Bounds on He₄⁶⁺ (centred triangle, R = 1.25 bohr) carried over from other molecules

Two electrons move in the continuum around fixed nuclei: He(2), He(3) and He(4) form an equilateral triangle, at a distance R from He(1) at its centre, where R = 1.25. In atomic units Ĥ = h₁ + h₂ + 1/r₁₂, with h = −∇²/2 − 2/r_He(1) − 2/r_He(2) − 2/r_He(3) − 2/r_He(4). Energies omit the nuclear repulsion, 3·4/1.25 + 3·4/2.165 ≈ 15.143. The point group is D3h, with He(1) at (0, 0, 0), He(2) at (1.25, 0, 0), He(3) at (−0.63, 1.08, 0) and He(4) at (−0.63, −1.08, 0). How well do certified results for other charges and sizes bound the energy E of its lowest singlet and triplet, with no new integral?

Bounds are rounded outwards (lower ones down, upper ones up), with L/κ and its weighted sum rounded down and the cost of missing charge up. Percentages come from the printed numbers.

Let another molecule have the certified lower bound L, and fit on some of these centres when enlarged κ times. Scaling gives κT − ΣZ/r + 1/r₁₂ ≥ L/κ with its charges Z, where T is the kinetic energy. Averaging over equivalent placings shares those charges out. From a library of solved molecules of comparable charge and size, a linear program picks some, with weights w that use no more repulsion than Ĥ has (Σw ≤ 1), and leave a share t = 1 − Σwκ ≥ 0 of T. If charges totalling z are missing once w is rounded down, they and tT are bounded like a hydrogenic atom, which costs z²/t for singlets and 5z²/(8t) for triplets. Then E is at least Σ wL/κ less that cost. Each row names a molecule, its charges and the centres that it is put on, and κ is the first two centres' distance here over that in the molecule (rounded up if irrational).

singlets of diatomics | L | κ | Z at He(1) | Z at He(2) | L/κ | w
Li₂⁴⁺ (3, 3) on He(2), He(3) | −10.670 | 2.165064/3 ≈ 0.72169 | 0 | 2 | −14.785 | 0.533
B₂⁸⁺ (5, 5) on He(1), He(2) | −34.558 | 1.25/1 = 1.25 | 5 | 5/3 | −27.647 | 0.4
C₂¹⁰⁺ (6, 6) on He(2), He(3) | −44.857 | 2.165064/1.25 ≈ 1.73206 | 0 | 4 | −25.899 | 0.065
C₂¹⁰⁺ (6, 6) on He(2), He(3) | −43.354 | 2.165064/1.5 ≈ 1.44338 | 0 | 4 | −30.037 | 0.001
weighted sum |  | 0.99868805 | 2 | 599/300 | −20.6527 | 0.999

With z = 3·1/300 and t = 0.00131195, E ≥ −20.6527 − 0.0763 = −20.7290.

singlets of up to three centres | L | κ | Z at He(1) | Z at He(2) | L/κ | w
He₃⁴⁺ (2, 2, 2) on He(2), He(1), He(3) | −9.817 | 1.25/1.25 = 1 | 2 | 4/3 | −9.817 | 0.091
He₃⁴⁺ (2, 2, 2) on He(2), He(1), He(3) | −7.411 | 1.25/2 = 0.625 | 2 | 4/3 | −11.858 | 0.575
Be₃¹⁰⁺ (4, 4, 4) on He(2), He(1), He(3) | −35.433 | 1.25/0.8 = 1.5625 | 4 | 8/3 | −22.678 | 0.166
Be₃¹⁰⁺ (4, 4, 4) on He(2), He(3), He(4) | −29.317 | 2.165064/1.25 ≈ 1.73206 | 0 | 4 | −16.927 | 0.166
weighted sum |  | 0.99727196 | 1.996 | 748/375 | −14.2862 | 0.998

With z = 0.004 + 3·2/375 and t = 0.00272804, E ≥ −14.2862 − 0.1467 = −14.4329.

singlets of up to four centres | L | κ | Z at He(1) | Z at He(2) | L/κ | w
He₂H₂⁴⁺ (2, 2, 1, 1) on He(1), He(2), He(3), He(4) | −8.527 | 1.25/1.5 = 5/6 | 2 | 4/3 | −10.233 | 0.6
Li₃He⁹⁺ (2, 3, 3, 3) on He(1), He(2), He(3), He(4) | −21.480 | 1.25/1 = 1.25 | 2 | 3 | −17.184 | 0.4
weighted sum |  | 1 | 2 | 2 | −13.0134 | 1

No charge is missing, so E ≥ −13.0134. From above, the library's best singlet trial function for this shape, that of Li₄¹⁰⁺ (3, 3, 3, 3) on He(1), He(2), He(3), He(4), with κ = 1.5625, has T ≤ 9.263, 1/r₁₂ ≤ 1.667 and Σ1/r ≥ 5.522 at He(1) and 2.708 at He(2)/He(3)/He(4), so E ≤ 9.263/1.5625² + (1.667 − 2·5.522 − 6·2.708)/1.5625 ≤ −12.605.

triplets of diatomics | L | κ | Z at He(1) | Z at He(2) | L/κ | w
Li₂⁴⁺ (3, 3) on He(2), He(3) | −10.670 | 2.165064/3 ≈ 0.72169 | 0 | 2 | −14.785 | 0.444
BeLi⁵⁺ (4, 3) on He(1), He(2) | −17.246 | 1.25/1.25 = 1 | 4 | 1 | −17.246 | 0.156
B₂⁸⁺ (5, 5) on He(1), He(2) | −34.001 | 1.25/1 = 1.25 | 5 | 5/3 | −27.201 | 0.274
C₂¹⁰⁺ (6, 6) on He(2), He(3) | −43.352 | 2.165064/1.5 ≈ 1.44338 | 0 | 4 | −30.036 | 0.124
weighted sum |  | 0.99790948 | 1.994 | 599/300 | −20.4325 | 0.998

With z = 0.006 + 3·1/300 and t = 0.00209052, E ≥ −20.4325 − 0.0766 = −20.5091.

triplets of up to three centres | L | κ | Z at He(1) | Z at He(2) | L/κ | w
He₃⁴⁺ (2, 2, 2) on He(2), He(1), He(3) | −7.241 | 1.25/2 = 0.625 | 2 | 4/3 | −11.586 | 0.609
LiHe₂⁵⁺ (2, 3, 2) on He(2), He(1), He(3) | −13.458 | 1.25/1 = 1.25 | 3 | 4/3 | −10.767 | 0.068
Be₃¹⁰⁺ (4, 4, 4) on He(2), He(1), He(3) | −33.378 | 1.25/0.8 = 1.5625 | 4 | 8/3 | −21.362 | 0.143
Be₃¹⁰⁺ (4, 4, 4) on He(2), He(3), He(4) | −28.469 | 2.165064/1.25 ≈ 1.73206 | 0 | 4 | −16.437 | 0.178
weighted sum |  | 0.99736918 | 1.994 | 1.996 | −13.7686 | 0.998

With z = 0.006 + 3·0.004 and t = 0.00263082, E ≥ −13.7686 − 0.0770 = −13.8456.

triplets of up to four centres | L | κ | Z at He(1) | Z at He(2) | L/κ | w
Li₃He⁹⁺ (2, 3, 3, 3) on He(1), He(2), He(3), He(4) | −20.431 | 1.25/1 = 1.25 | 2 | 3 | −16.345 | 0.4
LiHe₃⁷⁺ (3, 2, 2, 2) on He(1), He(2), He(3), He(4) | −16.625 | 1.25/1 = 1.25 | 3 | 2 | −13.300 | 0.4
weighted sum |  | 1 | 2 | 2 | −11.8580 | 0.8

No charge is missing, so E ≥ −11.8580. From above, the library's best triplet trial function for this shape, that of Li₄¹⁰⁺ (3, 3, 3, 3) on He(1), He(2), He(3), He(4), with κ = 1.5625, has T ≤ 11.110, 1/r₁₂ ≤ 1.033 and Σ1/r ≥ 4.211 at He(1) and 2.955 at He(2)/He(3)/He(4), so E ≤ 11.110/1.5625² + (1.033 − 2·4.211 − 6·2.955)/1.5625 ≤ −11.525.

Solving this system directly shows the losses. In brackets is each bound's distance from the direct upper bound, relative to the ionization energy (the ion's ground energy, from a separate trial function, less this level's upper bound: −6.871 + 12.616 = 5.745 for ¹A₁′, −6.871 + 11.532 = 4.661 for ³E′):

spin | direct enclosure | direct, without electron repulsion | carried lower bounds | carried upper bound
singlet | [−12.6164421, −12.6163919] | −13.744 (20%) | −20.7290 (141%), −14.4329 (32%), −13.0134 (6.9%) | −12.605 (0.20%)
triplet | [−11.532819, −11.532591] | −12.211 (15%) | −20.5091 (193%), −13.8456 (50%), −11.8580 (7.0%) | −11.525 (0.16%)

The carried bounds alone put the triplet at least 0.7470 above the singlet.